A one-particle bond with moving nuclei: masses 5000, 1000 and 1 and charges 1, 1 and −1

In the 3D continuum (ħ = 1), three particles with masses 5000, 1000 and 1 and charges 1, 1 and −1 have
H = p₁²/10000 + p₂²/2000 + p₃²/2 + 1/r₁₂ − 1/r₁₃ − 1/r₂₃.
E is the bottom of the spectrum at zero total momentum.

Final and intermediate bounds are rounded outwards (lower ones down, upper ones up) unless uncertified, with their coefficients and those of P rounded in the safe direction. Gaps come from the printed bounds.

1. Trial states. Any state's mean energy bounds E from above. With R = r₁₂, take ψ² = Rⁿ exp(−r₁₃ − r₂₃ − (b − 1)R). Integrating out particle 3 leaves R the weight (3 + 3R + R²)Rⁿ⁺²e^(−bR), and a factor 1/r₁₃ replaces the bracket by 3 + 3R. Below, the integrals are in units of n!/bⁿ⁺¹. By parts, ψ = e^(−F) has ⟨pᵢ²⟩ = ⟨∇ᵢ²F⟩/2. With ⟨1/r₂₃⟩ = ⟨1/r₁₃⟩, that gives ⟨p₃²⟩ = ⟨1/r₁₃⟩ and ⟨p₁²⟩ = ⟨p₂²⟩ = ⟨2/r₁₃ + 2(b − 1)/R − n/R²⟩/4. The kinetic energy is T = 0.5003⟨1/r₁₃⟩ + (2(b − 1)⟨1/R⟩ − n⟨1/R²⟩)/(20000/3), and the net attraction is V = 2⟨1/r₁₃⟩ − ⟨1/R⟩. The best dilation gives −V²/(4T). A scan up to n = 24 suggests the last of these:
n = 0, b = 1.1: the norm is 6/1.1² + 18/1.1³ + 24/1.1⁴ ≈ 34.87467, and ⟨1/r₁₃⟩ ≈ (6/1.1² + 18/1.1³)/34.87467 ≈ 0.529965 and ⟨1/R⟩ ≈ (3/1.1 + 6/1.1² + 6/1.1³)/34.87467 ≈ 0.349647.
So T ≤ 0.26516, V ≥ 0.71028 and E ≤ −0.71028²/(4·0.26516) ≤ −0.4756.
n = 8, b = 4.3: the norm is 270/4.3² + 2970/4.3³ + 11880/4.3⁴ ≈ 86.70671, and ⟨1/r₁₃⟩ ≈ (270/4.3² + 2970/4.3³)/86.70671 ≈ 0.599235, ⟨1/R⟩ ≈ (27/4.3 + 270/4.3² + 990/4.3³)/86.70671 ≈ 0.384437 and ⟨1/R²⟩ ≈ (3 + 27/4.3 + 90/4.3²)/86.70671 ≈ 0.163154.
So T ≤ 0.29999, V ≥ 0.81403 and E ≤ −0.81403²/(4·0.29999) ≤ −0.5522.
n = 24, b = 10.7: the norm is 1950/10.7² + 52650/10.7³ + 491400/10.7⁴ ≈ 97.49881, and ⟨1/r₁₃⟩ ≈ (1950/10.7² + 52650/10.7³)/97.49881 ≈ 0.615496, ⟨1/R⟩ ≈ (75/10.7 + 1950/10.7² + 17550/10.7³)/97.49881 ≈ 0.393517 and ⟨1/R²⟩ ≈ (3 + 75/10.7 + 650/10.7²)/97.49881 ≈ 0.160891.
So T ≤ 0.30850, V ≥ 0.83747 and E ≤ −0.83747²/(4·0.30850) ≤ −0.5683.

2. Fixed nuclei, from below. Dropping p₁² and p₂² can only lower E (Brattsev and Epstein). With r₁ and r₂ for r₁₃ and r₂₃, E is at least the least value of ε + 1/R, where ε is the lowest level of h = −∇²/2 − 1/r₁ − 1/r₂ with centres R apart. Put ξ = (r₁ + r₂)/R, η = (r₂ − r₁)/R, x = η² and ψ = (ξ + c)^σ·e^(−pξ)P(x), with σ = 2R/(2p) − 1. Then hψ/ψ + 2p²/R² = (GP/P − f)/(2r₁r₂), where y = 1/(ξ + c),
f = σ[2pc + σ + 1 − 2(p(c² − 1) + cσ)y + (σ − 1)(c² − 1)y²] and GP = (1 − x)(p²P − 2P′ − 4xP″) + 4xP′.
By Barta's inequality, P > 0 and GP ≥ P·max f prove that h is at least −2p²/R². P comes from the power series, and a polynomial is nonnegative on [0, 1] if its coefficients' running sums are.
R = 1.6, p = 1.25: σ = 3.2/2.5 − 1 = 0.28, and c = 0.9 gives f ≤ 0.989 − 0.008y + 0.039y² ≤ 0.996 for 0 < y ≤ 1/1.9. P = 1 + 0.283x + 0.024x² has GP − 0.996P = 0.0005 + 0.0078195x + 0.0514085x² − 0.0375x³ ≥ 0. So R²ε ≥ −3.125.
R = 3.7, p = 2.38: σ = 7.4/4.76 − 1 ≈ 0.55462, and c = 0.895 gives f ≤ 3.226 − 0.025y + 0.050y² ≤ 3.227 for 0 < y ≤ 1/1.895. P = 1 + 1.218x + 0.384x² + 0.057x³ has GP − 3.227P = 0.0014 + 0.0043532x + 0.0067224x² + 0.3578022x³ − 0.3228708x⁴ ≥ 0. So R²ε ≥ −11.3288.
R = 8.7, p = 4.84: σ = 17.4/9.68 − 1 ≈ 0.79752, and c = 0.9 gives f ≤ 8.382 + 0.322y + 0.031y² ≤ 8.561 for 0 < y ≤ 1/1.9. P = 1 + 7.432x + 10.97x² + 6.945x³ + 2.463x⁴ + 0.569x⁵ has GP − 8.561P = 0.0006 + 0.0001072x + 0.0156028x² + 0.017815x³ + 0.0467178x⁴ + 13.3507046x⁵ − 13.3291664x⁶ ≥ 0. So R²ε ≥ −46.8512.

3. Between those distances. R²ε is concave, since in units of R the operator R²h is linear in R. So it lies above its chords, and for U = ε + 1/R:
R ≤ 0.73: the united atom gives R²ε ≥ −2R², and U ≥ −0.631.
0.73 to 1.6: R²ε ≥ 0.662 − 2.367R, so U ≥ 0.662/R² − 1.367/R ≥ −0.706, with the minimum at R ≈ 0.969.
1.6 to 3.7: R²ε ≥ 3.126 − 3.907R, so U ≥ 3.126/R² − 2.907/R ≥ −0.676, with the minimum at R ≈ 2.15.
3.7 to 8.7: R²ε ≥ 14.959 − 7.105R, so U ≥ 14.959/R² − 6.105/R ≥ −0.623, with the minimum at R ≈ 4.90.
R ≥ 8.7: ε rises with R (Lieb and Simon), so U ≥ −46.8512/8.7² ≥ −0.619.
So E ≥ −0.706.

Result: −0.706 ≤ E ≤ −0.5683. The gap is 24.2% of the trial state's total binding, 0.5683. The continuum starts with the atom of particles 1 and 3, at −(5000/5001)·1²/2 = −2500/5001. So the system is bound by at least 0.0683, which the state with n = 0 fails to prove. The exact fixed-nucleus curve, which guided each R and p, would give −0.603 as the lower bound (uncertified).

Second case. Three particles with masses 5000, 1000 and 1 and charges 1.1, 1.1 and −1 have
H = p₁²/10000 + p₂²/2000 + p₃²/2 + 1.21/r₁₂ − 1.1/r₁₃ − 1.1/r₂₃.

1. Trial states. The kinetic energy is T = 0.5003⟨1/r₁₃⟩ + (2(b − 1)⟨1/R⟩ − n⟨1/R²⟩)/(20000/3), and the net attraction is V = 2.2⟨1/r₁₃⟩ − 1.21⟨1/R⟩. The best dilation gives −V²/(4T). A scan up to n = 24 suggests the last of these:
n = 0, b = 1.04: the norm is 6/1.04² + 18/1.04³ + 24/1.04⁴ ≈ 42.0646, and ⟨1/r₁₃⟩ ≈ (6/1.04² + 18/1.04³)/42.0646 ≈ 0.51229 and ⟨1/R⟩ ≈ (3/1.04 + 6/1.04² + 6/1.04³)/42.0646 ≈ 0.32726.
So T ≤ 0.25631, V ≥ 0.73105 and E ≤ −0.73105²/(4·0.25631) ≤ −0.5212.
n = 8, b = 4: the norm is 270/4² + 2970/4³ + 11880/4⁴ = 109.6875, and ⟨1/r₁₃⟩ ≈ (270/4² + 2970/4³)/109.6875 ≈ 0.576923, ⟨1/R⟩ ≈ (27/4 + 270/4² + 990/4³)/109.6875 ≈ 0.356410 and ⟨1/R²⟩ ≈ (3 + 27/4 + 90/4²)/109.6875 ≈ 0.140171.
So T ≤ 0.28879, V ≥ 0.83797 and E ≤ −0.83797²/(4·0.28879) ≤ −0.6078.
n = 24, b = 10: the norm is 1950/10² + 52650/10³ + 491400/10⁴ = 121.29, and ⟨1/r₁₃⟩ ≈ (1950/10² + 52650/10³)/121.29 ≈ 0.594855, ⟨1/R⟩ ≈ (75/10 + 1950/10² + 17550/10³)/121.29 ≈ 0.367302 and ⟨1/R²⟩ ≈ (3 + 75/10 + 650/10²)/121.29 ≈ 0.140160.
So T ≤ 0.29810, V ≥ 0.86424 and E ≤ −0.86424²/(4·0.29810) ≤ −0.6263.

2. Fixed nuclei, from below. With r₁ and r₂ for r₁₃ and r₂₃, in units of length 10/11, E is at least 1.21 times the least value of ε + 1.1/R, where ε is the lowest level of h = −∇²/2 − 1/r₁ − 1/r₂ with centres R apart.
R = 1.6, p = 1.25: σ = 3.2/2.5 − 1 = 0.28, and c = 0.9 gives f ≤ 0.989 − 0.008y + 0.039y² ≤ 0.996 for 0 < y ≤ 1/1.9. P = 1 + 0.283x + 0.024x² has GP − 0.996P = 0.0005 + 0.0078195x + 0.0514085x² − 0.0375x³ ≥ 0. So R²ε ≥ −3.125.
R = 3.7, p = 2.38: σ = 7.4/4.76 − 1 ≈ 0.55462, and c = 0.895 gives f ≤ 3.226 − 0.025y + 0.050y² ≤ 3.227 for 0 < y ≤ 1/1.895. P = 1 + 1.218x + 0.384x² + 0.057x³ has GP − 3.227P = 0.0014 + 0.0043532x + 0.0067224x² + 0.3578022x³ − 0.3228708x⁴ ≥ 0. So R²ε ≥ −11.3288.
R = 10, p = 5.51: σ = 20/11.02 − 1 ≈ 0.81488, and c = 0.93 gives f ≤ 9.831 − 0.021y + 0.021y² ≤ 9.831 for 0 < y ≤ 1/1.93. P = 1 + 10.2x + 20x² + 16.7x³ + 7.8x⁴ + 2.39x⁵ has GP − 9.831P = 0.1291 + 0.23672x − 0.09102x² + 0.23397x³ − 0.38669x⁴ + 75.155769x⁵ − 72.560639x⁶ ≥ 0. So R²ε ≥ −60.7202.

3. Between those distances. R²ε is concave, since in units of R the operator R²h is linear in R. So it lies above its chords, and for U = ε + 1.1/R:
R ≤ 0.77: the united atom gives R²ε ≥ −2R², and U ≥ −0.572.
0.77 to 1.6: R²ε ≥ 0.613 − 2.337R, so U ≥ 0.613/R² − 1.237/R ≥ −0.625, with the minimum at R ≈ 0.991.
1.6 to 3.7: R²ε ≥ 3.126 − 3.907R, so U ≥ 3.126/R² − 2.807/R ≥ −0.631, with the minimum at R ≈ 2.23.
3.7 to 10: R²ε ≥ 17.679 − 7.840R, so U ≥ 17.679/R² − 6.74/R ≥ −0.643, with the minimum at R ≈ 5.25.
R ≥ 10: ε rises with R (Lieb and Simon), so U ≥ −60.7202/10² ≥ −0.608.
So E ≥ −1.21·0.643 ≥ −0.7781.

Result: −0.7781 ≤ E ≤ −0.6263. The gap is 24.2% of the trial state's total binding, 0.6263. The continuum starts with the atom of particles 1 and 3, at −(5000/5001)·1.1²/2 = −3025/5001. So the system is bound by at least 0.0214, which the state with n = 0 fails to prove. The exact fixed-nucleus curve would give −0.672 as the lower bound (uncertified).